Ground-state bootstrap of coupled anharmonic modes

On the whole of ℝ², with ħ = 1, H = ½(p_x² + p_y²) + V and
  V = 0.5x⁴ + 0.5y² + 0.1y⁴ + 0.5x³y − 0.5xy.
Bound the ground energy E₀ on both sides.

Bounds, including derived ones, are rounded outwards (lower ones down, upper ones up). Widths and growth factors come from the printed numbers, and keep two significant digits.

The ground state is invariant under (x, y) → (−x, −y). The partial derivatives of V are
  V_x = 2x³ + 1.5x²y − 0.5y
  V_y = 0.5x³ + 0.4y³ − 0.5x + y
Stationarity, ⟨[H, O]⟩ = 0, gives
  O = xp_x: ⟨p_x²⟩ = 2⟨x⁴⟩ + 1.5⟨x³y⟩ − 0.5⟨xy⟩
  O = yp_y: ⟨p_y²⟩ = 0.5⟨x³y⟩ + 0.4⟨y⁴⟩ − 0.5⟨xy⟩ + ⟨y²⟩
  O = xp_y − yp_x: 0.5⟨x⁴⟩ − 2⟨x³y⟩ − 1.5⟨x²y²⟩ + 0.4⟨xy³⟩ − 0.5⟨x²⟩ + ⟨xy⟩ + 0.5⟨y²⟩ = 0
So E₀ = ⟨ε⟩, with ε = 1.5x⁴ + 1.5x³y + 0.3y⁴ − xy + y².

Every state has ⟨O†O⟩ ≥ 0, and the ground state also has ⟨O†[H, O]⟩ ≥ 0, as O cannot lower its energy. For O = ∂_x + W, with a polynomial W, these are ⟨P⟩ ≥ 0 and ⟨N⟩ ≥ 0, where
  P = xV_x + W² − W_x, N = ½V_xx − 2WV_x + 0.5|∇W|², and likewise in the other variables.

From below:
  O = ∂_x + x − 0.1y: P₁ = 2x⁴ + 1.5x³y + x² − 0.7xy + 0.01y² − 1
  O = ∂_y − 0.1x + y: P₂ = 0.5x³y + 0.4y⁴ + 0.01x² − 0.7xy + 2y² − 1
  ε − 0.5P₁ − 0.5P₂ = 0.5x⁴ + 0.5x³y + 0.1y⁴ − 0.505x² − 0.3xy − 0.005y² + 1
This equals 0.84 + vᵀGv, where the positive pivots of G's Gaussian elimination show that it is a sum of squares:
  v = (y², xy, x², 1), G = [0.1, 0, −0.08, −0.0025; 0, 0.16, 0.25, −0.15; −0.08, 0.25, 0.5, −0.2525; −0.0025, −0.15, −0.2525, 0.16], pivots ≈ 0.10, 0.16, 0.045, 0.010
Hence E₀ ≥ 0.84.

From above:
  O = ∂_x + 2.2x: N₃ = −8.8x⁴ − 6.6x³y + 3x² + 3.7xy + 2.42
  O = ∂_y + 1.3y: N₄ = −1.3x³y − 1.04y⁴ + 1.3xy − 2y² + 1.345
  −ε − 0.24N₃ − 0.47N₄ = 0.612x⁴ + 0.695x³y + 0.1888y⁴ − 0.72x² − 0.499xy − 0.06y² − 1.21295
This equals −1.5 + vᵀGv:
  v = (y², xy, x², 1), G = [0.1888, 0, −0.12, −0.03; 0, 0.24, 0.3475, −0.2495; −0.12, 0.3475, 0.612, −0.36; −0.03, −0.2495, −0.36, 0.28705], pivots ≈ 0.19, 0.24, 0.033, 0.013
Hence E₀ ≤ 1.5.

Give weight 1 to x and y and weight 2 to each momentum. Both conditions, for all O up to a total weight, and stationarity, for products of two such O, form a semidefinite program in the moments. Its least and greatest ⟨H⟩ bound E₀, and its duals are checked exactly. The width between the bounds is relative to the zero-point energy, E₀ − min V ≈ 1.09.

constraints | free moments | lower | upper | width | seconds
⟨V⟩ with position moments only | 8 | −0.0053 | none | — | 0.01
weight 2, without ⟨O†[H, O]⟩ ≥ 0 | 7 | 0.857 | none | — | 0.01
weight 2 (8 operators) | 7 | 0.857 | 1.456 | 0.55 | 0.02
weight 3 (16 operators) | 15 | 1.0840 | 1.113 | 0.027 | 0.04
weight 4 (30 operators) | 24 | 1.086281 | 1.08679 | 4.7×10⁻⁴ | 0.1
weight 5 (50 operators) | 39 | 1.08629306 | 1.08629390 | 7.7×10⁻⁷ | 0.3
weight 6 (80 operators) | 55 | 1.08629308 | 1.08629310 | 1.8×10⁻⁸ | 2

Trial states give E₀ ≤ 1.0894 (Hartree product) and E₀ ≤ 1.08629309 (44 oscillator states a variable). The bootstrap's upper bound passes the first at weight 4.

With constraints left out at weight 4, each bound's distance from the opposite end of the best interval, [1.08629308, 1.08629309], grows by the factor in brackets:

restriction | lower | upper
momenta appear in no product | 1.0811 (×430) | 1.422 (×680)
no O above weight 2 mixes variables | 1.0830 (×270) | 1.100 (×28)
⟨O†O⟩ only without momenta | 0.922 (×14000) | 1.151 (×130)
⟨O†[H, O]⟩ ≥ 0 only to weight 3, stationarity kept | 1.0840 (×190) | 1.113 (×54)
⟨O†O⟩ only to weight 3 | 1.0840 (×190) | 1.0957 (×19)

The same constraints bound other means. The further columns are uncertified.

mean of | certified at weight 4 | a loose optimum at weight 2, without ⟨O†[H, O]⟩ ≥ 0 | Hartree product state
x² | [0.3636, 0.3651] | 0.5202 | 0.36
y² | [0.41457, 0.41479] | 0.50 | 0.41
xy | [0.00163, 0.00202] | 0.057 | 0 within 10⁻⁴
x⁴ | [0.36072, 0.36097] | 0.3693 | 0.35
p_x² | [0.70478, 0.70533] | 0.49 | 0.71

The loose optimum has ⟨x⁴⟩/⟨x²⟩² = 1.36, while the true ratio is in [2.706, 2.731]. The variance of x is at least 0.363, so the dipole sum rule makes its polarizability at least 4 × 0.363² ≥ 0.527. The harmonic approximation min V + ½Σω, with min V ≈ −0.0053 and ω ≈ 0.63, 1.12, gives 0.8697, which is provably too low.